Is ClHI⁻ linear or bent?

Let ρ be the departure of the Cl–H–I angle of ClHI⁻ from 180°, in radians, and model the bend as motion in a whole plane with radius ρ. In cm⁻¹,

H = −20.7∇² + V, V = 3367ρ² − 867ρ⁴ + 359ρ⁶.

V was fitted to CCSD(T)/def2-TZVPPD energies along a relaxed scan, cut at ρ = 0.6 (rms error 4 cm⁻¹), and K = 20.7 comes from the mass-weighted length of that path's inner part; the rounded numbers define H. Its levels E(n, ℓ) have n radial nodes and angular momentum ℓ. Bound γ = 1 − 4[E(0,1) − E(0,0)]/[E(1,0) − E(0,0)], which is −1 for a harmonic linear molecule and +1 for a rigidly bent one. All claims are about this model, not about experiment.

Bounds, including derived ones, are rounded outwards (lower ones down, upper ones up). Slacks come from the printed numbers.

V is lowest at 180°, with harmonic quantum 2√(20.7·3367) = 528.0. Put t = ρ². The uncertainty relation in sector ℓ is ⟨−∇²⟩⟨t⟩ ≥ (ℓ + 1)², so a line under V(t) gives a bound. V exceeds its tangent at t = b by (−867 + 718b + 359t)(t − b)², which is nonnegative only for b ≥ 1.20. For ℓ = 0, b = 1.208 gives −0.50 + 2√(20.7·2843.9553), so E(0,0) ≥ 484. For ℓ = 1, b = 1.208 gives −0.50 + 4√(20.7·2843.9553), so E(0,1) ≥ 970. For ℓ = 2, b = 1.21 gives −2.61 + 6√(20.7·2845.6957), so E(0,2) ≥ 1453.

From above, the radial function ρ^p exp(−kt) has ⟨tʲ⟩ = (p + 1)…(p + j)/(2k)ʲ and kinetic energy 2Kk(1 + ℓ²/p), or 2Kk at ℓ = 0. For ℓ = 0, p = 0 and k = 6.15 give kinetic energy 254.6100 and ⟨V⟩ = 273.7398 − 11.4614 + 1.1575, so E(0,0) ≤ 518.046. For ℓ = 1, p = 1 and k = 6.04 give kinetic energy 500.1120 and ⟨V⟩ = 557.4503 − 35.6481 + 4.8877, so E(0,1) ≤ 1026.802. For ℓ = 2, p = 2 and k = 5.96 give kinetic energy 740.232 and ⟨V⟩ = 847.399 − 73.223 + 12.718, so E(0,2) ≤ 1527.13.

Barta's bound, the least local energy Hψ/ψ of a nodeless radial function, can follow the shape of V. The function exp(−4.776t)(1 + 0.529t)^(−2.8) has local energy

(518.096 + 543.558t + 188.006t² − 144.592t³ + 137.2t⁴ + 100.463t⁵)/(1 + 0.529t)²,

which dips to 517.9491 at t = 0.081. The table gives its minimum, checked by Sturm's theorem, and each bound's slack, which is its distance to the opposite bound in the last row of the final table, relative to the zero-point energy 518.0.

ℓ | Barta's function | bound | slack | slack of the tangent | slack from above
0 | exp(−4.776t)(1 + 0.529t)^(−2.8) | 517.949 | 0.012% | 6.6% | 0.0064%
1 | ρ exp(−4.02t)(1 + 0.335t)^(−6.5) | 1026.27 | 0.088% | 11% | 0.015%
2 | ρ² exp(−4.332t)(1 + 0.394t)^(−4.6) | 1526.02 | 0.19% | 14% | 0.022%

E(1,0) has a node, so Barta's bound does not reach it. Write V = −112.216 + 2932.93ρ² + (66.4 + 359ρ²)(ρ² − 1.3)², and replace the square of R = ρ² − 1.3 by RPR ≤ R², where P projects on N states of the oscillator in front (and likewise for ρR, with ρ times those states), as Bazley and Fox do. That lowers every level and leaves a finite matrix. With Ritz values from above, in N + 2 states:

N | E(0,0) | E(0,1) | E(0,2) | E(1,0) | γ | time
1 | [516.6, 518.1] | [1023.8, 1026.8] | [1522.5, 1527.1] | [1395, 1519] | [−1.33, −1.01] | 10 ms
2 | [518.0072, 518.0131] | [1026.7157, 1026.7246] | [1527.0074, 1527.0139] | [1513.9, 1518.9] | [−1.044, −1.032] | 10 ms
3 | [518.01273, 518.01308] | [1026.7234, 1026.7246] | [1527.0117, 1527.0139] | [1518.7908, 1518.7992] | [−1.03327, −1.03324] | 10 ms
4 | [518.01306, 518.01308] | [1026.7245, 1026.7246] | [1527.0137, 1527.0139] | [1518.7963, 1518.7992] | [−1.03326, −1.03324] | 10 ms
5 | [518.01307, 518.01308] | [1026.7245, 1026.7246] | [1527.0138, 1527.0139] | [1518.7990, 1518.7992] | [−1.03325, −1.03324] | 10 ms

So in this model ClHI⁻ is close to the linear limit. E(1,0) − E(0,2), which is zero for an oscillator, lies in [−8.2149, −8.2146].

Gaps and ratios use the printed bounds unless stated. Intermediate decimals and uncertified values are each rounded from full precision. The verdict uses the row N = 5.